Zero-point energy of ⁶⁹Ga⁷⁹Br from local energies

The ¹Σ⁺ state of ⁶⁹Ga⁷⁹Br, not rotating, is modelled in cm⁻¹ on the whole line by

H = −0.7743 d²/dx² + V, V = 23950y² + 2500y⁴, y = 1 − e⁻ˣ < 1.

Here x = 1.3(r − 2.372) for a bond length r in Å, and the reduced mass 36.792 u gives the kinetic coefficient K = 0.7743. V was fitted to CCSD(T)/def2-TZVPP energies from 2.18 to 2.72 Å (rms error 0.4 cm⁻¹ about its unrounded minimum) and made to keep a single well outside that range; the rounded numbers define H.

Enclose the lowest eigenvalue E₀, and test the spectroscopic formulas for ⁶⁹Ga⁷⁹Br against it. All claims are about this model, not about experiment.

Bounds, including any figure marked "at least", are rounded outwards (lower ones down, upper ones up). Slacks and percentages come from the printed numbers.

Expanding, V = 23950(x² − x³ + 0.6877x⁴ + …). Perturbation theory then gives levels Y₀₀ + ωₑ(v + ½) − ωₑxₑ(v + ½)², with ωₑ = 2√(0.7743·23950) = 272.356274, ωₑxₑ = 0.653063 and Dunham's constant Y₀₀ = 0.030309.

A Morse curve D(y − η)² has levels (2v + 1)√(KD)(1 − η) − K(v + ½)². With D = 23964 and η = 0, V minus that curve is about −14y² + 2500y⁴, which is at least −0.02 (lowest at y = 0.053). So

E₀ ≥ √(0.7743·23964) − 0.7743/4 − 0.02 ≥ 136.004.

For A = d/dx + W(y), H = K A†A + U with U = V − KW² + K(1 − y)dW/dy, so E₀ ≥ min U. A linear W repeats the Morse comparison. A term wy² in W keeps U bounded below for |w| < √(2500/0.7743) = 56.8. Take

W = −0.5 + 175.92y,
U ≈ 136.0213 − 12.92y² + 2500y⁴.

U has minima 136.0046 at y = −0.051 and 136.0046 at y = 0.051, so E₀ ≥ 136.004. That is no real gain over the Morse bound. It is still 0.041 under the best upper bound below, 136.0450027. In an uncertified grid solution the discarded K⟨A†A⟩ accounts for 3.5×10⁻⁵ cm⁻¹, and the rest is the mean of U above the bound.

From above, take φ = exp(−175.5x − 176e⁻ˣ). Integrating by parts, 352⟨yⁿ⁺¹⟩ = (1 − n)⟨yⁿ⟩ + n⟨yⁿ⁻¹⟩, so ⟨y⟩ = 0.002841, ⟨y²⟩ = 0.00284090909, ⟨y³⟩ = 8.071×10⁻⁶ and ⟨y⁴⟩ = 2.41664×10⁻⁵. The kinetic energy is 0.7743·175.5/2, and

E₀ ≤ ⟨H⟩ ≈ 67.9448250 + 68.0397727 + 0.0604161, at most 136.045014.

The local energy Hφ/φ ≈ 136.083 − 34.72y² + 2500y⁴ has variance σ² = 0.011410. Also V ≥ 24000y² − 0.3, which puts E₁ above 406.9. Temple's inequality, E₀ ≥ ⟨H⟩ − σ²/(E₁ − ⟨H⟩), then lowers ⟨H⟩ by 0.011410/(406.9 − 136.045014) ≈ 0.0000421, to E₀ ≥ 136.044971.

Now multiply φ by a polynomial F(y). Any positive ψ gives Barta's bound E₀ ≥ min Hψ/ψ, which is the factorization with W = −ψ′/ψ; a linear program chooses F for it. Temple's bound uses the F of lowest energy (Ritz's). Each slack is the distance below 136.0450027, relative to the anharmonic shift |E₀ − ωₑ/2| = 0.133.

degree ≤ | Barta | slack | Temple | slack | Ritz (upper) | time
0 | 135.962 | 62% | 136.044971 | 0.024% | 136.045014 | 100 ms
2 | 136.003 | 32% | 136.044974 | 0.022% | 136.0450117 | 400 ms
4 | 136.004 | 31% | 136.0450022 | 0.00038% | 136.0450028 | 600 ms
6 | 136.04401 | 0.75% | 136.0450026 | 7.5×10⁻⁵% | 136.0450027 | 700 ms
8 | 136.044982 | 0.016% | 136.0450026 | 7.5×10⁻⁵% | 136.0450027 | 2.5 s

Barta's certificate for degree ≤ 6 is F = 1 + 0.000304y + 0.0253y² + 0.0332y³ − 2.28y⁴ − 1.61y⁵ + 2.84y⁶. Its local energy dips to 136.044041 at y = −0.101, 136.044020 at y = −0.007 and 136.044016 at y = 0.082, while φ has an rms width of 0.053 in y. Sturm's theorem shows that neither F nor (H − 136.04401)(Fφ)/φ has a root with y ≤ 1.

Barta's bound passes Temple's for φ alone at degree 8. For ⁶⁹Ga⁷⁹Br the best enclosure is 136.0450026 ≤ E₀ ≤ 136.0450027 cm⁻¹. Hence ωₑ/2 = 136.178 is too high by at least 0.13, ωₑ/2 − ωₑxₑ/4 = 136.0149 is too low by at least 0.030 and ωₑ/2 − ωₑxₑ/4 + Y₀₀ = 136.045180 is too high by at least 0.00017.

Gaps and ratios use the printed bounds unless stated. Intermediate decimals and uncertified values are each rounded from full precision. The final lower bound is the table's at degree 6, and the worked certificates are lower rungs.